Error bounds on the quadrupole moment Θ_zz of BeH₂⁺

BeH₂⁺ is linear, in the order H–Be–H along z. It has Be–H = 1.46 Å. Ĥ is the Coulomb Hamiltonian of 3 electrons in all 23 cc-pVDZ orbitals outside a frozen core of 2 electrons, where Hartree–Fock (ROHF) fills 2σg² 1σu¹. Its rounded integrals define a finite-basis problem, not the continuum one. Energies are in mEh, with totals counted from E(ROHF) = −15.346 Eh. The lowest spin-averaged Fock levels are 2σg −760 (55% on H), 1σu −605 (55% on H), 1πu −180 (100% on Be), 3σg −96 (59% on Be), 2σu −3 and 4σg 54. Percentages are uncertified weights of orbitals on sets of like atoms and, below, of vectors in excitations i → a of the ROHF determinant (only the largest are listed).

ψ is the lowest of 612 ²B₁u states (in D₂h), and A is the quadrupole moment Θ_zz, ½Σq(3z² − r²) over all charges q, about the centre of nuclear charge (in ea₀²). Operators are projected on these states. Enclose ⟨A⟩ in ψ from the means E, a and standard deviations σ, Δ of Ĥ, A in trial states φ: full configuration interaction of N electrons in n frontier orbitals, CAS(N,n). A sharp floor under the second level may be used. Bounds are rounded outwards. Widths are taken from the printed bounds; other table entries, intermediate steps and diagnostics use unrounded values.

As an exception, ratios quoted in the text come from the printed numbers. Bounds on sin θ are rounded up, and the worst-case cos θ down.

The one-electron matrix of A has the rounded eigenvalues −15.29, −13.41, …, 5.2, 6.57, and the nuclei and frozen electrons add 15.22. Filling the unrounded ones from either end with 2 up spins and 1 down spin gives A₋ = −28.8 ≤ A ≤ A₊ = 33.6. Shell by shell, ROHF gives 15.224 (nuclei and frozen electrons) − 2×3.821 (2σg) − 5.358 (1σu) ≈ 2.22. The determinant's Δ² = 2×4.50² (2σg → 3σg) + 4.08² (1σu → 3σu) + 2×2.03² (2σg → 4σg) + 2×0.834² (2σg → 6σg) + 2×0.736² (2σg → 5σg) + 1.02² (1σu → 2σu) + … ≈ 8.38², and its σ² = 287² is 11% 2σg → 3σg, 9.0% 2σg → 5σg and 7.2% 2σg 1σu → 3πu 2πg. The second ²B₁u level (81% 2σg → 3σg), rounded down, is β = 327. A verified Cholesky factorization of Ĥ − β plus a rank-one term proves that only ψ lies below it (this step needs the whole matrix, and is not timed below).

Write ψ = φ cos θ + χ sin θ, with χ ⊥ φ. Any admixture of levels above β adds to the spread of φ's energy, so (Temple, Eckart) tan θ ≤ σ/(β − E), which for CAS(3,5) is 249.9/(327 + 21.5): at worst, sin θ = 0.583 and cos θ = 0.8124. If B ⪰ 0 has mean b in φ, Cauchy–Schwarz gives ⟨B⟩ ≥ ⟨ψ|B|φ⟩²/b ≥ (b cos θ − Δ sin θ)²/b for a positive bracket (Weinhold). Here a = 2.98 and Δ = 8.139. For B = A + 28.8 the bracket is 31.78×0.8124 − 8.139×0.583 = 21.07, so ⟨A⟩ ≥ −28.8 + 21.07²/31.78 ≈ −14.9. For B = 33.6 − A the bracket is 30.62×0.8124 − 8.139×0.583 = 20.13, so ⟨A⟩ ≤ 33.6 − 20.13²/30.62 ≈ 20.4.

The same steps for each trial state, with the milliseconds taken to find it, give:
φ | dimension | ms | E | σ | a | Δ | sin θ ≤ | lower | upper
ROHF | 1 | <0.1 | 0.0 | 287 | 2.22 | 8.38 | 0.660 | −18.7 | 23.3
CAS(3,5) | 6 | 0.6 | −21.5 | 250 | 2.98 | 8.14 | 0.583 | −14.9 | 20.4
CAS(3,7) | 24 | 0.2 | −24.2 | 244 | 2.91 | 8.04 | 0.571 | −14.3 | 19.8
CAS(3,13) | 118 | 1 | −47.2 | 174 | 2.80 | 7.84 | 0.422 | −8.5 | 14.0
CAS(3,16) | 212 | 2 | −51.9 | 153 | 2.67 | 7.77 | 0.374 | −6.9 | 12.1
CAS(3,22) | 523 | 20 | −58.6 | 76.4 | 2.42 | 7.76 | 0.195 | −1.7 | 6.5

Every interval contains the ROHF value, 2.22, so the direction of the correlation shift is not decided. The sign of ⟨A⟩ is left open. The width at CAS(3,22) is 40 times 0.204, the distance from ROHF's 2.223 to the uncertified true 2.427.

Diagonalization (uncertified) gives E₀ = −60.49 and ⟨A⟩ = 2.427, and locates the slack. For some of the trial states, the table compares the bound on sin θ that an exact E₀ would allow with the true value, and then shows what the error χ is made of and how much it changes ⟨A⟩:
φ | E − E₀ | Eckart's √((E − E₀)/(β − E₀)) | true sin θ | χ | unsigned cosine of χ and (A − a)φ | linear term, sin 2θ ⟨χ, Aφ⟩ | ⟨A⟩ − a
CAS(3,5) | 39 | 0.32 | 0.17 | 64% doubles | 0.19 | −0.55 | −0.56
CAS(3,7) | 36 | 0.31 | 0.17 | 62% doubles | 0.17 | −0.45 | −0.48
CAS(3,13) | 13 | 0.19 | 0.087 | 75% doubles | 0.26 | −0.36 | −0.37
CAS(3,16) | 8.6 | 0.15 | 0.061 | 74% doubles | 0.25 | −0.24 | −0.24
CAS(3,22) | 1.9 | 0.070 | 0.025 | 55% singles | 0.019 | 0.0074 | 0.0054

At CAS(3,7), the bound on sin θ is 3.4 times the truth: it allows for an error only 387 above E₀, while the root-mean-square excitation is 1480. For CAS(3,7), (A − a)φ is 96% singles and χ mainly doubles, and taking the two as parallel overstates the linear term 5.9-fold.

With CAS(3,22)'s sin θ ≤ 0.195, other observables are bounded too:
observable | range | ROHF | a | Δ | lower | upper
inverse-distance sum at Be, Σ1/r over the active electrons, with r measured from the Be nucleus (in a₀⁻¹) | [0.56, 2.2] | 1.41 | 1.41 | 0.307 | 1.26 | 1.56
spatial extent, Σr² over the 3 active electrons, about the centre of nuclear charge (in a₀²) | [11.7, 101.4] | 23 | 23.1 | 8.67 | 19.5 | 29.3

Varying Be–H, with new orbitals, CAS(3,22) gives:
Be–H | β − E | σ | sin θ ≤ | range | a | Δ | lower | upper
1.30 Å | 439 | 64.4 | 0.146 | [−27.5, 30.9] | 1.7 | 6.71 | −0.8 | 4.3
1.46 Å | 386 | 76.4 | 0.195 | [−28.8, 33.6] | 2.4 | 7.76 | −1.7 | 6.5
1.70 Å | 310 | 58.2 | 0.185 | [−31.9, 38.1] | 3.5 | 9.46 | −1.1 | 8.0
2.00 Å | 237 | 42.6 | 0.177 | [−37.7, 44.7] | 4.6 | 11.6 | −0.8 | 9.8
2.30 Å | 190 | 32.1 | 0.167 | [−43.9, 53.6] | 5.1 | 13.6 | −0.6 | 10.9